The zero-point energy of springs on an infinite chain

Each site has a position x and a momentum p = −i∂/∂x. H is the sum of h over all shifts of the site numbers. Enclose the ground-state energy per site, e₀, for
  (a) 2h = p₁² + x₁² + 2(x₁ − x₂)²
  (b) 2h = p₁² + 2x₁² + (x₁ − x₂)²
  (c) 2h = p₁² + 3x₁² + 4(x₁ − x₂)²
  (d) 2h = p₁² + x₁² + (x₁ − x₂)²

Bounds are rounded outwards (lower ones down, upper ones up), and the rounded matrix W has its diagonal lowered where the proof needs it. Percentages come from the rounded numbers as printed.

(a) The potential is xᵀKx/2, with K = {K₁₁ = 5, K₁₂ = −2}, symmetric and periodic, with traces taken per cell. Dropping the springs gives e₀ ≥ 1/2 = 0.5, and a product of Gaussians gives e₀ ≤ ½Σ√Kᵢᵢ = √5/2 ≤ 1.1181. The exact answer is ½ tr √K, so let W be a rounded, symmetric √K. With A = ∇ + Wx and R = K − W², 2H = A†·A + ΣWᵢᵢ + xᵀRx. If R is diagonally dominant then R ⪰ 0, and ½ tr W is a lower bound. The energy of the state exp(−xᵀWx/2) exceeds that by ¼ tr(RW⁻¹), which is at most (tr R)/(4w) if W ⪰ w > 0.

Keeping only the diagonal and the bonds, take W = {W₁₁ = 2, W₁₂ = −0.5}.
Then R = {R₁₁ = 0.5, R₁₃ = −0.25}, whose diagonal dominates by 0. So e₀ ≥ 1. Gershgorin's discs give w = 1, and e₀ ≤ 1 + 0.5/(4·1) = 1.125, which does not improve on the earlier upper bound.

Take W = {W₁₁ = 2.05, W₁₂ = −0.5, W₁₃ = −0.05}.
Then R = {R₁₁ = 0.2925, R₁₃ = −0.045, R₁₄ = −0.05, R₁₅ = −0.0025}, whose diagonal dominates by 0.0975. So e₀ ≥ 1.025. Gershgorin's discs give w = 0.95, and e₀ ≤ 1.025 + 0.2925/(4·0.95) = 335/304 ≤ 1.1020.

Hence 1.025 ≤ e₀ ≤ 1.1020, a gap of 13% of the upper bound on what the springs add (1.102 − 0.5 = 0.602). Numerically (uncertified) e₀ ≈ 1.0635, so the lower bound has 50% of the slack.

(b) Now K = {K₁₁ = 4, K₁₂ = −1}. Without springs, e₀ ≥ √2/2 ≥ 0.7071, and a product of Gaussians gives e₀ ≤ ½Σ√Kᵢᵢ = 1.

Take W = {W₁₁ = 1.8, W₁₂ = −0.3}.
Then R = {R₁₁ = 0.58, R₁₂ = 0.08, R₁₃ = −0.09}, whose diagonal dominates by 0.24. So e₀ ≥ 0.9. Gershgorin's discs give w = 1.2, and e₀ ≤ 0.9 + 0.58/(4·1.2) = 49/48 ≤ 1.0209, which does not improve on the earlier upper bound.

Take W = {W₁₁ = 1.94, W₁₂ = −0.26, W₁₃ = −0.02}.
Then R = {R₁₁ = 0.1004, R₁₂ = −0.0016, R₁₃ = 0.01, R₁₄ = −0.0104, R₁₅ = −0.0004}, whose diagonal dominates by 0.0556. So e₀ ≥ 0.97. Gershgorin's discs give w = 1.38, and e₀ ≤ 0.97 + 0.1004/(4·1.38) ≤ 0.9882.

Hence 0.97 ≤ e₀ ≤ 0.9882, a gap of 6.5% of the upper bound on what the springs add (0.9882 − 0.7071 = 0.2811). Numerically e₀ ≈ 0.9833, so the lower bound has 73% of the slack.

(c) Now K = {K₁₁ = 11, K₁₂ = −4}. Without springs, e₀ ≥ √3/2 ≥ 0.8660, and a product of Gaussians gives e₀ ≤ ½Σ√Kᵢᵢ = √11/2 ≤ 1.6584.

Keeping only the diagonal and the bonds, take W = {W₁₁ = 2.9, W₁₂ = −0.6}.
Then R = {R₁₁ = 1.87, R₁₂ = −0.52, R₁₃ = −0.36}, whose diagonal dominates by 0.11. So e₀ ≥ 1.45. Gershgorin's discs give w = 1.7, and e₀ ≤ 1.45 + 1.87/(4·1.7) = 1.725, which does not improve on the earlier upper bound.

Take W = {W₁₁ = 3.1, W₁₂ = −0.65, W₁₃ = −0.05}.
Then R = {R₁₁ = 0.54, R₁₂ = −0.035, R₁₃ = −0.1125, R₁₄ = −0.065, R₁₅ = −0.0025}, whose diagonal dominates by 0.11. So e₀ ≥ 1.55. Gershgorin's discs give w = 1.7, and e₀ ≤ 1.55 + 0.54/(4·1.7) = 277/170 ≤ 1.6295.

Hence 1.55 ≤ e₀ ≤ 1.6295, a gap of 10% of the upper bound on what the springs add (1.6295 − 0.866 = 0.7635). Numerically e₀ ≈ 1.5944, so the lower bound has 56% of the slack.

(d) Now K = {K₁₁ = 3, K₁₂ = −1}. Without springs, e₀ ≥ 1/2 = 0.5, and a product of Gaussians gives e₀ ≤ ½Σ√Kᵢᵢ = √3/2 ≤ 0.8661.

Take W = {W₁₁ = 1.6, W₁₂ = −0.3}.
Then R = {R₁₁ = 0.26, R₁₂ = −0.04, R₁₃ = −0.09}, whose diagonal dominates by 0. So e₀ ≥ 0.8. Gershgorin's discs give w = 1, and e₀ ≤ 0.8 + 0.26/(4·1) = 0.865.

Hence 0.8 ≤ e₀ ≤ 0.865, a gap of 18% of the upper bound on what the springs add (0.865 − 0.5 = 0.365). Numerically e₀ ≈ 0.8388, so the lower bound has 60% of the slack.